H₆⁵⁺ as a ladder: a lower bound from the local energy of a combination of Slater functions

An electron moves around these fixed nuclei, with positions (x, y, z) in bohr:
  1: charge 1 at (1, 0.5, 0)
  2: charge 1 at (1, −0.5, 0)
  3: charge 1 at (0, 0.5, 0)
  4: charge 1 at (0, −0.5, 0)
  5: charge 1 at (−1, 0.5, 0)
  6: charge 1 at (−1, −0.5, 0)
E is the ground-state energy. In atomic units, without the constant repulsion between the nuclei, H = −∇²/2 + V, where V is the sum over the nuclei of −(charge)/(distance from the nucleus). Write Δ for ∇².
A variational calculation with many Gaussians gives E ≈ −4.8933 (computed). The task is to prove a lower bound without a basis set.

Terms that are alike share a coefficient, and are written as sums:
  Σ is over all the nuclei
  Σ_A is over nuclei 1, 2, 5 and 6
  Σ_B is over nuclei 3 and 4
  Σ_K is over the pairs (1, 2) and (5, 6), 1.0 apart
  Σ_L is over the pairs (1, 3), (2, 4), (5, 3) and (6, 4), 1.0 apart
  Σ_M is over the pair (3, 4), 1.0 apart
  Σ_N is over the pairs (1, 4), (2, 3), (5, 4) and (6, 3), 1.4 apart
  Σ_U is over the triples (1, 3, 4), (2, 4, 3), (5, 3, 4) and (6, 4, 3)
Inside a sum, a, b and d are the electron's distances from the first, second and third nucleus. So |∇a| = 1 and Δa = 2/a, and c = ∇a·∇b is the cosine of the angle between the directions to the two nuclei. Also r² = x² + y² + z².

For a positive function P, which may have cusps but no kink across a surface, the local energy of φ = P is
  W = Hφ/φ = V − ΔP/(2P).
For any state ψ, integration by parts gives ⟨ψ|H − W|ψ⟩ = ∫|∇ψ − ψ∇φ/φ|²/2 ≥ 0, so E ≥ inf W (Barta's inequality). If P is a linear combination of fixed functions, W ≥ a given bound is one linear constraint on the coefficients for each point, so the best bound comes from linear programs, and needs no integrals. Only a few constraints are active. Adding a multiple of f to P changes W at the rate ((V − W)f − Δf/2)/P. The sum of these rates, weighted by the active constraints' Lagrange multipliers, is the rate at which the best bound starts to change, so it gives the coefficient's sign. The exception is an f that outgrows P far away, as a negative coefficient would then make P negative. Limits are for ε → 0⁺. Where W diverges, the constraint is that its leading coefficient is not negative, and the rates are those of that coefficient. The rates use the printed coefficients. Multipliers and optimized values are only computed. The multipliers add up to 1, apart from those where W diverges, and negligible ones are left out. “Proved” means that P > 0 and W ≥ the bound were verified for all configurations by interval arithmetic on boxes, with 1/r as a coordinate far away, and with each pole bounded through its coefficient. Proved bounds are rounded down, and the gaps and their percentages come from the bounds and E as printed.

Far away, W tends to −k²/2 if P falls off as exp(−kr), so the bound can only approach E if k ≤ √(−2E) ≈ 3.13. Start with equal orbitals on all the nuclei, P = Σ(exp(−2.9a)). At a nucleus, W has a pole with coefficient 2.9/P minus the charge. For one nucleus of each kind:
  nucleus 1: P ≈ 1.131, coefficient 1.564
  nucleus 3: P ≈ 1.198, coefficient 1.421
No pole is negative, and E ≥ −7.2 is proved, which leaves a gap of 2.3 to the computed E. W is lowest at (0.4, 0, 0), 0.64 from nuclei 3 and 4, which is constraint (1).

Each new term comes from a scan of simple ones, with exponents and constants sized from the variational calculation. Every candidate in turn is added, with all the coefficients roughly optimized, and is set aside if that fails or makes them very large. One of the rest is picked by how close its bound comes to the computed E, with a penalty for a long formula. The other candidates shown are sampled afterwards, favouring those that gain, but leaving out any that beat it or nearly tie. Pairs of the candidates shown are tried too, though some may be skipped. A pair is kept only if it looks clearly better than those tried that include the term picked and have no tiny coefficient. The search also tries dropping a term that it added earlier. These tries are reported only when they are adopted.

Round 1. About 130 candidates are tried for a term βf, including these:
  f = Σ_U(exp(−0.97a − 0.97b − 0.97d)).
  f = Σ_K(exp(−1.45a − 1.45b)), Δf = Σ_K((−2.9/a − 2.9/b + 4.205(1 + c)) exp(−1.45a − 1.45b)).
  f = Σ_M(exp(−1.45a − 1.45b)/(a + b)), Δf = Σ_M((−2.9/(a(a + b)) − 2.9/(b(a + b)) + 4.205(1 + c)/(a + b) − 2/(a(a + b)²) − 2/(b(a + b)²) + 5.8(1 + c)/(a + b)² + 4(1 + c)/(a + b)³) exp(−1.45a − 1.45b)).
  f = Σ_N((a + b) exp(−1.45a − 1.45b)), Δf = Σ_N((2/a − 2.9(a + b)/a + 2/b − 2.9(a + b)/b − 5.8(1 + c) + 4.205(1 + c)(a + b)) exp(−1.45a − 1.45b)). It outgrows P far away, so β ≥ 0.
With all the coefficients optimized again:
  f | rate at (1) | best β | bound
  Σ_U(exp(−0.97a − 0.97b − 0.97d)) | 2.4 | 3.6 | −5.64
  Σ_K(exp(−1.45a − 1.45b)) | 0.21 | 0.93 | −7.05
  Σ_M(exp(−1.45a − 1.45b)/(a + b)) | 0.61 | 1.6 | −6.99
  Σ_N((a + b) exp(−1.45a − 1.45b)) | 1.9 | 3.6 | −5.68
Keep Σ_U(exp(−0.97a − 0.97b − 0.97d)), so that P = Σ(exp(−2.9a)) + β Σ_U(exp(−0.97a − 0.97b − 0.97d)).
With β = 4, E ≥ −5.65 is proved, which leaves a gap of 0.76.
At the optimum, the active constraint is:
  (1) (1.02, 0, 0.15), 0.52 from nuclei 1 and 2: multiplier 1

Round 2. About 130 candidates are tried for a term γf, including these:
  f = Σ_N((b² − a²) exp(−4b)), Δf = Σ_N((8a²/b − 24b − 16a² + 16ac + 16b²) exp(−4b)).
  f = Σ_N((a + b) exp(−1.45a − 1.45b)). It outgrows P far away, so γ ≥ 0.
  f = Σ_A(a³ exp(−2.9a)), Δf = Σ_A((12a − 23.2a² + 8.41a³) exp(−2.9a)). It outgrows P far away, so γ ≥ 0.
  f = Σ_L(exp(−2.32a − 0.58b)), Δf = Σ_L((−4.64/a − 1.16/b + 0.3364(17 + 8c)) exp(−2.32a − 0.58b)).
  f = Σ_M(b² exp(−2.9a) + a² exp(−2.9b)), Δf = Σ_M((6 − 5.8b²/a + 8.41b² − 11.6bc) exp(−2.9a) + (6 − 5.8a²/b + 8.41a² − 11.6ac) exp(−2.9b)). It outgrows P far away, so γ ≥ 0.
  f = Σ_A(a exp(−2.9a)), Δf = Σ_A((2/a − 11.6 + 8.41a) exp(−2.9a)). It outgrows P far away, so γ ≥ 0.
With all the coefficients optimized again:
  f | rate at (1) | best γ | bound
  Σ_N((b² − a²) exp(−4b)) | 0.32 | 0.079 | −5.61
  Σ_N((a + b) exp(−1.45a − 1.45b)) | 0.24 | 3.5 | −5.35
  Σ_A(a³ exp(−2.9a)) | −0.30 | no gain (meaning under about 1% of what is left to gain)
  Σ_L(exp(−2.32a − 0.58b)) | 0.12 | 0.84 | −5.57
  Σ_M(b² exp(−2.9a) + a² exp(−2.9b)) | −0.14 | no gain
  Σ_A(a exp(−2.9a)) | 0.44 | 1.4 | −5.47
Keep Σ_N((a + b) exp(−1.45a − 1.45b)), so that P = Σ(exp(−2.9a)) + β Σ_U(exp(−0.97a − 0.97b − 0.97d)) + γ Σ_N((a + b) exp(−1.45a − 1.45b)).
With γ = 3.5 and β = 5, E ≥ −5.35 is proved, which leaves a gap of 0.46.
At the optimum, the active constraint is:
  (1) (0.88, 0.16, 0), 0.36 from nucleus 1: multiplier 1

Round 3. So far k = 2.9. Try other values in P = Σ(exp(−ka)) + β Σ_U(exp(−ka/3 − kb/3 − kd/3)) + γ Σ_N((a + b) exp(−0.5ka − 0.5kb)), with k/3 rounded up to two digits, optimizing the coefficients for each:
  k = 2.2: −5.52
  k = 2.5: −5.51
  k = 2.7: −5.45
  k = 2.9: −5.35
  k = 3.1: −5.21
Keep k = 3.1, so that P = Σ(exp(−3.1a)) + β Σ_U(exp(−1.1a − 1.1b − 1.1d)) + γ Σ_N((a + b) exp(−1.55a − 1.55b)).
With γ = 6 and β = 3, E ≥ −5.22 is proved, which leaves a gap of 0.33.
At the optimum, the active constraints are:
  (1) (0.8, 0.2, 0), 0.36 from nucleus 1: multiplier 0.68
  (2) (0, 1, 0), 0.50 from nucleus 3: multiplier 0.32

Round 4. About 130 candidates are tried for a term δf, including these:
  f = Σ_L((a² − b²) exp(−4a)), Δf = Σ_L((−24a + 8b²/a + 16a² − 16b² + 16bc) exp(−4a)).
  f = Σ_N(exp(−3.1b)/(1 + a)), Δf = Σ_N((−6.2/(b(1 + a)) + 9.61/(1 + a) − 2/(a(1 + a)²) + 6.2c/(1 + a)² + 2/(1 + a)³) exp(−3.1b)).
  f = Σ_N((a − b) exp(−3.1a)), Δf = Σ_N((2/a − 6.2(a − b)/a − 2/b + 6.2(c − 1) + 9.61(a − b)) exp(−3.1a)).
  f = Σ_N((a − b)² exp(−1.55a − 1.55b)), Δf = Σ_N((4(a − b)/a − 3.1(a − b)²/a − 4(a − b)/b − 3.1(a − b)²/b + 4(1 − c) + 4.805(1 + c)(a − b)²) exp(−1.55a − 1.55b)).
  f = Σ_K(exp(−3.1b)/(1 + a) + exp(−3.1a)/(1 + b)), Δf = Σ_K((−6.2/(a(1 + b)) + 9.61/(1 + b) − 2/(b(1 + b)²) + 6.2c/(1 + b)² + 2/(1 + b)³) exp(−3.1a) + (−6.2/(b(1 + a)) + 9.61/(1 + a) − 2/(a(1 + a)²) + 6.2c/(1 + a)² + 2/(1 + a)³) exp(−3.1b)).
With all the coefficients optimized again:
  f | rates at (1), (2) | weighted sum | best δ | bound
  Σ_L((a² − b²) exp(−4a)) | 0.36, 0.027 | 0.25 | 0.28 | −5.143
  Σ_N(exp(−3.1b)/(1 + a)) | −0.074, −0.0024 | −0.051 | −0.29 | −5.200
  Σ_N((a − b) exp(−3.1a)) | 0.47, 0.069 | 0.34 | 0.29 | −5.136
  Σ_N((a − b)² exp(−1.55a − 1.55b)) | −0.092, 0.040 | −0.050 | −0.32 | −5.198
  Σ_K(exp(−3.1b)/(1 + a) + exp(−3.1a)/(1 + b)) | 0.20, −0.047 | 0.12 | 0.28 | −5.194
Keep Σ_N((a − b) exp(−3.1a)), so that P = Σ(exp(−3.1a)) + β Σ_U(exp(−1.1a − 1.1b − 1.1d)) + γ Σ_N((a + b) exp(−1.55a − 1.55b)) + δ Σ_N((a − b) exp(−3.1a)).
With δ = 0.3, γ = 4.9 and β = 1.6, E ≥ −5.15 is proved, which leaves a gap of 0.26.

Round 5. About 120 candidates are tried for a term ηf, including these:
  f = Σ_M(ab exp(−2a − 2b)), Δf = Σ_M((2a/b + 2b/a − 8a − 8b + 2c + 8ab − 4ac − 4bc + 8abc) exp(−2a − 2b)).
  f = Σ_B(a² exp(−4a)), Δf = Σ_B((6 − 24a + 16a²) exp(−4a)).
  f = Σ_L(exp(−2.48a − 0.62b)), Δf = Σ_L((−4.96/a − 1.24/b + 0.3844(17 + 8c)) exp(−2.48a − 0.62b)).
  f = Σ_N(b exp(−3.1a)), Δf = Σ_N((2/b − 6.2b/a + 9.61b − 6.2c) exp(−3.1a)).
  f = Σ_N(exp(−1.55a − 3.1b)), Δf = Σ_N((−3.1/a − 6.2/b + 2.4025(5 + 4c)) exp(−1.55a − 3.1b)).
With all the coefficients optimized again:
  f | best η | bound
  Σ_M(ab exp(−2a − 2b)) | 6.1 | −5.089
  Σ_B(a² exp(−4a)) | 2.5 | −5.061
  Σ_L(exp(−2.48a − 0.62b)) | 0.14 | −5.129
  Σ_N(b exp(−3.1a)) | −0.19 | −5.130
  Σ_N(exp(−1.55a − 3.1b)) | −1.5 | −5.106
Keep Σ_B(a² exp(−4a)), so that P = Σ(exp(−3.1a)) + β Σ_U(exp(−1.1a − 1.1b − 1.1d)) + γ Σ_N((a + b) exp(−1.55a − 1.55b)) + δ Σ_N((a − b) exp(−3.1a)) + η Σ_B(a² exp(−4a)).
With η = 2.5, δ = 0.35, γ = 2.3 and β = 1.7, E ≥ −5.064 is proved, which leaves a gap of 0.17.
At the optimum, the active constraints are:
  (1) (0.37, 0.62, 0), 0.39 from nucleus 3: multiplier 0.73
  (2) (1.07, 0.96, 0), 0.47 from nucleus 1: multiplier 0.16
  (3) (0, 2.8, 0), 2.3 from nucleus 3: multiplier 0.11

Round 6. About 120 candidates are tried for a term ζf, including these:
  f = Σ_A(a² exp(−3.1a)), Δf = Σ_A((6 − 18.6a + 9.61a²) exp(−3.1a)). It outgrows P far away, so ζ ≥ 0.
  f = Σ_K(exp(−3.1b)/(2 + a) + exp(−3.1a)/(2 + b)), Δf = Σ_K((−6.2/(a(2 + b)) + 9.61/(2 + b) − 2/(b(2 + b)²) + 6.2c/(2 + b)² + 2/(2 + b)³) exp(−3.1a) + (−6.2/(b(2 + a)) + 9.61/(2 + a) − 2/(a(2 + a)²) + 6.2c/(2 + a)² + 2/(2 + a)³) exp(−3.1b)).
  f = Σ_L((b − a) exp(−3.1b)), Δf = Σ_L((−2/a + 2/b − 6.2(b − a)/b + 6.2(c − 1) + 9.61(b − a)) exp(−3.1b)).
  f = Σ_A(a³ exp(−3.1a)), Δf = Σ_A((12a − 24.8a² + 9.61a³) exp(−3.1a)). It outgrows P far away, so ζ ≥ 0.
  f = Σ_M((a − b) exp(−3.1a) + (b − a) exp(−3.1b)), Δf = Σ_M((2/a − 6.2(a − b)/a − 2/b + 6.2(c − 1) + 9.61(a − b)) exp(−3.1a) + (−2/a + 2/b − 6.2(b − a)/b + 6.2(c − 1) + 9.61(b − a)) exp(−3.1b)).
  f = Σ_L(exp(−1.55a − 1.55b)/(a + b)), Δf = Σ_L((−3.1/(a(a + b)) − 3.1/(b(a + b)) + 4.805(1 + c)/(a + b) − 2/(a(a + b)²) − 2/(b(a + b)²) + 6.2(1 + c)/(a + b)² + 4(1 + c)/(a + b)³) exp(−1.55a − 1.55b)).
  f = Σ_M(exp(−1.55a − 1.55b)/(a + b)), Δf = Σ_M((−3.1/(a(a + b)) − 3.1/(b(a + b)) + 4.805(1 + c)/(a + b) − 2/(a(a + b)²) − 2/(b(a + b)²) + 6.2(1 + c)/(a + b)² + 4(1 + c)/(a + b)³) exp(−1.55a − 1.55b)).
With all the coefficients optimized again:
  f | rates at (1), (2), (3) | weighted sum | best ζ | bound
  Σ_A(a² exp(−3.1a)) | −0.054, 0.098, 0.73 | 0.057 | 0.035 | −5.059
  Σ_K(exp(−3.1b)/(2 + a) + exp(−3.1a)/(2 + b)) | −0.092, 0.095, −0.019 | −0.054 | −0.11 | −5.056
  Σ_L((b − a) exp(−3.1b)) | 0.33, 0.15, 0.052 | 0.27 | 0.16 | −5.019
  Σ_A(a³ exp(−3.1a)) | −0.10, −0.21, 2.9 | 0.21 | no gain
  Σ_M((a − b) exp(−3.1a) + (b − a) exp(−3.1b)) | −0.24, 0.064, 0.027 | −0.16 | −0.092 | −5.052
  Σ_L(exp(−1.55a − 1.55b)/(a + b)) | 0.71, −0.14, −0.039 | 0.49 | 0.068 | −5.045
  Σ_M(exp(−1.55a − 1.55b)/(a + b)) | −0.089, −0.025, −0.0053 | −0.070 | −0.39 | −5.038
Keep Σ_L((b − a) exp(−3.1b)), so that P = Σ(exp(−3.1a)) + β Σ_U(exp(−1.1a − 1.1b − 1.1d)) + γ Σ_N((a + b) exp(−1.55a − 1.55b)) + δ Σ_N((a − b) exp(−3.1a)) + η Σ_B(a² exp(−4a)) + ζ Σ_L((b − a) exp(−3.1b)).
With ζ = 0.16, η = 1.2, δ = 0.37, γ = 2.1 and β = 1.17, E ≥ −5.022 is proved, which leaves a gap of 0.13.

In all, P = Σ(exp(−3.1a)) + 1.17 Σ_U(exp(−1.1a − 1.1b − 1.1d)) + 2.1 Σ_N((a + b) exp(−1.55a − 1.55b)) + 0.37 Σ_N((a − b) exp(−3.1a)) + 1.2 Σ_B(a² exp(−4a)) + 0.16 Σ_L((b − a) exp(−3.1b))
gives E ≥ −5.022. The gap is 2.6% of the binding energy, −E.